Partition function of an Ising spin glass on a 3×4 grid with both diagonals

Spins σ = ±1 on sites a to l have H = −ΣJσσ′ over 29 bonds.
J = 1: ab, af, bc, bf, bg, cf, ch, dg, dh, fi, fj, gh, gj, gl, hk, hl, kl
J = −1: ae, be, cd, cg, ef, ei, ej, fg, fk, gk, ij, jk
Bound ln Z at kT = 2.

Bounds are rounded outwards (lower ones down, upper ones up), and the gaps between them come from the printed numbers.

As a trial state, keep only the tree af, bf, cd, cf, dg, ef, ei, fj, fk, gh, gl. Correlations multiply along it, with t = tanh(1/2) = 0.4621, so the other bonds' J⟨σσ⟩ are: ab via f, t²; ae via f, t²; bc via f, t²; be via f, t²; bg via fcd, −t⁴; cg via d, t²; ch via dg, −t³; dh via g, t²; ej via f, t²; fg via cd, t³; fi via e, t²; gj via dcf, −t⁴; gk via dcf, −t⁴; hk via gdcf, t⁵; hl via g, t²; ij via ef, −t³; jk via f, t²; kl via fcdg, t⁵. Gibbs–Bogoliubov adds (10t² − t³ − 3t⁴ + 2t⁵)/T to 12 ln 2 + 11 ln cosh(1/2), so ln Z ≥ 10.610. Retuning the tree's correlations gives 11.597, with ef moving most, to −0.95.

If a random tree contains each bond with probability ρ, then H is the mean of tree models with couplings J/ρ, and convexity bounds ln Z from above. With the three trees
ab, bc, bg, dh, ef, ej, fk, gj, hl, ij, kl
af, bf, cf, cg, ch, dg, ei, ej, fj, hk, hl
ae, af, be, cd, cf, fg, fi, gh, gk, gl, jk
equally likely, ln Z ≤ 12 ln 2 + (25/3) ln cosh(3/2) + (8/3) ln cosh(3/4) ≤ 16.136. Over all 1,612,127 spanning trees, ρ is the effective resistance: 63/233 on fg; about 0.30 on bf, cg, fj, gk, ef, gh; about 0.34 on bg, cf, fk, gj; about 0.37 on be, ch, ej, hk; about 0.39 on bc, jk; about 0.43 on af, dg, fi, gl; about 0.45 on ab, cd, ij, kl, ae, dh, ei, hl. The unrounded values give 16.014.

Any n sites can hold Σρ ≤ n − 1, and within that limit the best ρ evens out |J|/ρ. The densest part is the whole graph, with Σ|J| = 29 for eleven tree bonds. So ln Z ≤ 12 ln 2 + 11 ln cosh(29/22) ≤ 15.955, whatever the signs.

Splitting Z by the relative signs of some spins merges them into one, which feels the sum of their fields. Each line bounds one branch's ln Z with its own best ρ, after any constant ΣJσσ′/T among the merged spins.
f = g: field a + 2b + d − e + h + i + 2j − 2k + l; −1/2 + 11 ln 2 + 6 ln cosh(4/3) + 4 ln cosh(5/4) ≤ 13.9118
f = −g: field a + 2c − d − e − h + i − l; 1/2 + 11 ln 2 + 3 ln cosh(7/6) + 7 ln cosh(15/14) ≤ 13.2474
f = g = h: field a + 2b + c + 2d − e + i + 2j − k + 2l; 10 ln 2 + 5 ln cosh(13/10) + 4 ln cosh(5/4) ≤ 12.867
f = g = −h: field a + 2b − c − e + i + 2j − 3k; −1 + 10 ln 2 + 2 ln cosh(3/2) + 4 ln cosh(11/8) + ln cosh(1) + 2 ln cosh(1/2) ≤ 11.292
f = −g = h: field a + 3c − e + i + k; 10 ln 2 + ln cosh(3/2) + 6 ln cosh(1) + 2 ln cosh(1/2) ≤ 10.630
f = −g = −h: field a + c − 2d − e + i − k − 2l; 1 + 10 ln 2 + 9 ln cosh(19/18) ≤ 12.222
The table sums Z over these branches and those of further splits, giving each its own retuned tree for the lower bound. The spins are picked greedily for the upper bound, in an untimed search. Gaps are relative to ln Z − 12 ln 2, which by enumeration is 3.730.
spins merged | ln Z ≥ | ln Z ≤ | gap | time
fg | 11.750 | 14.327 | 69% | 0.1 s
fgh | 11.898 | 13.476 | 42% | 0.2 s
fghj | 11.966 | 12.742 | 21% | 0.3 s
fghjc | 11.997 | 12.402 | 11% | 0.5 s
fghjck | 12.010 | 12.206 | 5.3% | 0.9 s
fghjcke | 12.041 | 12.080 | 1.0% | 0.7 s
fghjckea | 12.047 | 12.048 | 0.027% | 0.2 s

Of 24 rings of 3 bonds, 10 are frustrated; of 48 rings of 4 bonds, 23 are frustrated. Enumeration gives the levels −19 (×2), −17 (×6), −15 (×18), −13 (×52), … and ln Z = 12.048. Bethe's choice ρ = 1 gives 11.801, which the bounds already show to be too low. At other temperatures, without branching, ln Z is bounded as follows.
T | tree ≥ | exact | reweighted ≤
8 | 8.42 | 8.55 | 8.91
4 | 8.92 | 9.28 | 10.56
1 | 20.05 | 20.20 | 29.75
1/2 | 38.74 | 38.75 | 58.70